A local average in the Ising antiferromagnet in a field on the ruby lattice with two types of bond

The infinite ruby lattice has sites A to F in each cell (x,y). With a bare letter meaning cell 0, the bonds of type 1 are the translates of A–D(−1,0), A–E(0,−1), B–D, B–F(0,−1), C–E and C–F(−1,0); those of type 2 are the translates of A–B, A–C, B–C, D–E, D–F and E–F. Each site has a spin + or −, and δᵢⱼ is 1 for equal spins and 0 otherwise, while uᵢ is 1 for + and 0 for −. The Boltzmann weight has a factor (3/5)^δᵢⱼ for each bond of type 1, (1/2)^δᵢⱼ for each bond of type 2 and (4/3)^uᵢ for each site. Up to a shift of the energy's zero, that is H = −ΣJσᵢσⱼ − hΣσᵢ with βJ₁ = −0.255, βJ₂ = −0.347 and βh = 0.144. Bound ⟨uᵢ⟩ on site A, averaged over the lattice's symmetries, in any periodic Gibbs state.

Bounds are rounded outwards (lower ones down, upper ones up), and the gaps between them come from the printed numbers.

Averaging over lattice symmetries keeps a state Gibbs. In a Gibbs state any finite set of free sites has Boltzmann probabilities given its boundary (the Dobrushin–Lanford–Ruelle equations), but the boundary's distribution is unknown. So any quantity's average lies between its least and greatest conditional mean, and terms that average to zero by symmetry may be added to it first. The tables give these conditional means, with one boundary state for each distinct row of means, and in each ⟨X⟩ is the wanted average.

Let site 0 = A be free, with the boundary 1 = D(−1,0), 2 = E(0,−1), 3 = B, 4 = C. Take X = u₀, Y = (u₁ + u₂ + u₃ + u₄)/4 and V = (u₁ + u₂)/2. By symmetry ⟨X⟩ = ⟨Y⟩ and ⟨X⟩ = ⟨V⟩.
boundary | odds +:− | X | Y | V | X − (25/46)(X − Y) + (7/88)(X − V) | X − (9/16)(X − Y) + (2/27)(X − V)
++++ | 3:25 | 3/28 | 1 | 1 | 0.521 | 0.543
+++− | 12:25 | 12/37 | 3/4 | 1 | 0.502 | 0.514
++−− | 48:25 | 48/73 | 1/2 | 1 | 0.545 | 0.5436
+−++ | 1:3 | 1/4 | 3/4 | 1/2 | 4063/8096 | 0.513
+−+− | 4:3 | 4/7 | 1/2 | 1/2 | 0.538 | 0.537
+−−− | 16:3 | 16/19 | 1/4 | 1/2 | 0.548 | 0.534
−−++ | 25:27 | 25/52 | 1/2 | 0 | 0.529 | 0.527
−−+− | 100:27 | 100/127 | 1/4 | 0 | 0.558 | 0.543
−−−− | 400:27 | 400/427 | 0 | 0 | 0.502 | 0.479
X − (25/46)(X − Y) + (7/88)(X − V) is least at +−++, so ⟨X⟩ ≥ 4063/8096. X − (9/16)(X − Y) + (2/27)(X − V) is greatest at ++−−, so ⟨X⟩ ≤ 0.5436.

Let sites 0 = A and 1 = B be free, with the boundary 2 = D(−1,0), 3 = E(0,−1), 4 = C, 5 = D, 6 = F(0,−1). Take X = (u₀ + u₁)/2, Y = (u₂ + u₃ + u₄ + u₅ + u₆)/5 and V = u₄. By symmetry ⟨X⟩ = ⟨Y⟩ and ⟨X⟩ = ⟨V⟩.
boundary | odds ++:+−:−+:−− | X | Y | V | X − (3/11)(X − Y) − (6/85)(X − V) | X − (35/128)(X − Y) − (5/61)(X − V)
+++++ | 36:300:300:625 | 0.2665 | 1 | 1 | 0.5183 | 0.527
++++− | 12:36:100:75 | 80/223 | 4/5 | 1 | 0.524 | 0.532
+++−− | 300:324:2500:675 | 0.4506 | 3/5 | 1 | 0.530 | 0.5365
++−++ | 576:1200:1200:625 | 0.4932 | 4/5 | 0 | 0.542 | 0.5367
++−+− | 192:144:400:75 | 464/811 | 3/5 | 0 | 0.539 | 0.533
++−−− | 4800:1296:10000:675 | 0.62298 | 2/5 | 0 | 0.51819 | 0.511
+−++− | 4:12:12:9 | 16/37 | 3/5 | 1 | 0.5182 | 0.525
+−+−− | 100:108:300:81 | 16/31 | 2/5 | 1 | 0.519 | 0.524
+−−+− | 64:48:48:9 | 112/169 | 2/5 | 0 | 0.544 | 0.5366
+−−−− | 1600:432:1200:81 | 0.729 | 1/5 | 0 | 0.533 | 0.525
−−+−− | 2500:2700:2700:729 | 0.603 | 1/5 | 1 | 0.521 | 0.525
−−−−− | 40000:10800:10800:729 | 0.815 | 0 | 0 | 0.535 | 0.525
X − (3/11)(X − Y) − (6/85)(X − V) is least at ++−−−, so ⟨X⟩ ≥ 0.5181. X − (35/128)(X − Y) − (5/61)(X − V) is greatest at ++−++, so ⟨X⟩ ≤ 0.5367.

Let sites 0 = A, 1 = B and 2 = C be free, with the boundary 3 = D(−1,0), 4 = E(0,−1), 5 = D, 6 = F(0,−1), 7 = E, 8 = F(−1,0). Take X = (u₀ + u₁ + u₂)/3, Y = (u₃ + u₄ + u₅ + u₆ + u₇ + u₈)/6, V = (δ₀₁ + δ₀₂ + δ₁₂)/3 and W = (δ₃₈ + δ₄₆ + δ₅₇)/3. By symmetry ⟨X⟩ = ⟨Y⟩ and ⟨V⟩ = ⟨W⟩.
boundary | X | Y | V | W | X − (19/84)(X − Y) − (1/124)(V − W) | X − (17/81)(X − Y)
++++++ | 0.402 | 1 | 0.410 | 1 | 0.542 | 0.528
+++++− | 0.447 | 5/6 | 0.386 | 2/3 | 0.537 | 0.528
++++−− | 0.48153 | 2/3 | 0.36799 | 1/3 | 0.52313 | 0.520
+++−+− | 0.495 | 2/3 | 0.380 | 1/3 | 0.533 | 0.531
+++−−− | 0.535 | 1/2 | 0.374 | 0 | 0.524 | 0.528
++−+−+ | 0.495 | 2/3 | 0.380 | 1 | 0.539 | 0.531
++−+−− | 0.535 | 1/2 | 0.374 | 2/3 | 0.529 | 0.528
++−−−− | 0.584 | 1/3 | 0.380 | 1/3 | 0.527 | 0.531
+−+−+− | 0.539 | 1/2 | 61/157 | 2/3 | 0.532 | 0.531
+−+−−− | 0.5792 | 1/3 | 0.3968 | 1/3 | 0.5231 | 0.528
+−−++− | 0.539 | 1/2 | 61/157 | 0 | 0.527 | 0.531
+−−−−+ | 0.5792 | 1/3 | 0.3968 | 1 | 0.528 | 0.528
+−−−−− | 0.6248 | 1/6 | 0.4199 | 2/3 | 0.5232 | 0.529
−−−−−− | 0.67224 | 0 | 0.46573 | 1 | 0.524 | 0.5312
X − (19/84)(X − Y) − (1/124)(V − W) is least at +−+−−−, so ⟨X⟩ ≥ 0.5231. X − (17/81)(X − Y) is greatest at −−−−−−, so ⟨X⟩ ≤ 0.5312.

Using every such identity gives a linear program for the boundary states' probabilities. Each row below adds one set of free sites, which replaces any that it contains. Gaps are relative to |⟨uᵢ⟩ − 1/2|, the distance from random states, which is 0.0283 at the last row's midpoint.
region added | unknowns | ⟨uᵢ⟩ ≥ | ⟨uᵢ⟩ ≤ | gap | time
each single site | 10 | 0.512 | 0.542 | 106% | <0.01 s
A, B | 20 | 0.5252 | 0.5318 | 23% | <0.01 s
D(−1,0), A | 56 | 0.5261 | 0.5312 | 18% | 0.02 s
A, B, C | 52 | 0.5267 | 0.5303 | 13% | 0.02 s
E(0,−1), A, B | 80 | 0.5271 | 0.5295 | 8.5% | 0.04 s
E(0,−1), F(0,−1), A, B | 40 | 0.5271 | 0.5295 | 8.5% | 0.02 s
D(−1,0), F(−1,0), A, B, C | 72 | 0.5276 | 0.5291 | 5.3% | 0.03 s
D(−1,0), E(−1,0), F(−1,0), A, B, C | 76 | 0.5276 | 0.5291 | 5.3% | 0.04 s
B(−1,0), C(−1,0), D(−1,0), E(−1,0), F(−1,0), A, C | 212 | 0.52812 | 0.52857 | 1.6% | 0.3 s
B(0,−1), C(0,−1), D(0,−1), E(0,−1), F(0,−1), A(1,−1), A, B | 588 | 0.52817 | 0.52852 | 1.2% | 7 s

In row 8, the range is [0.4142, 0.6517] from one region and its own symmetries alone, [0.5264, 0.5298] with identities between single sites and [0.5276, 0.5291] with those between pairs. With the weight (3/5)^(δᵢⱼ) changed to w^(δᵢⱼ), row 8 gives [0.5091, 0.5212] at w = 1/4, [0.5181, 0.5241] at w = 2/5, [0.5326, 0.5329] at w = 3/4 and [0.5348, 0.5350] at w = 5/6.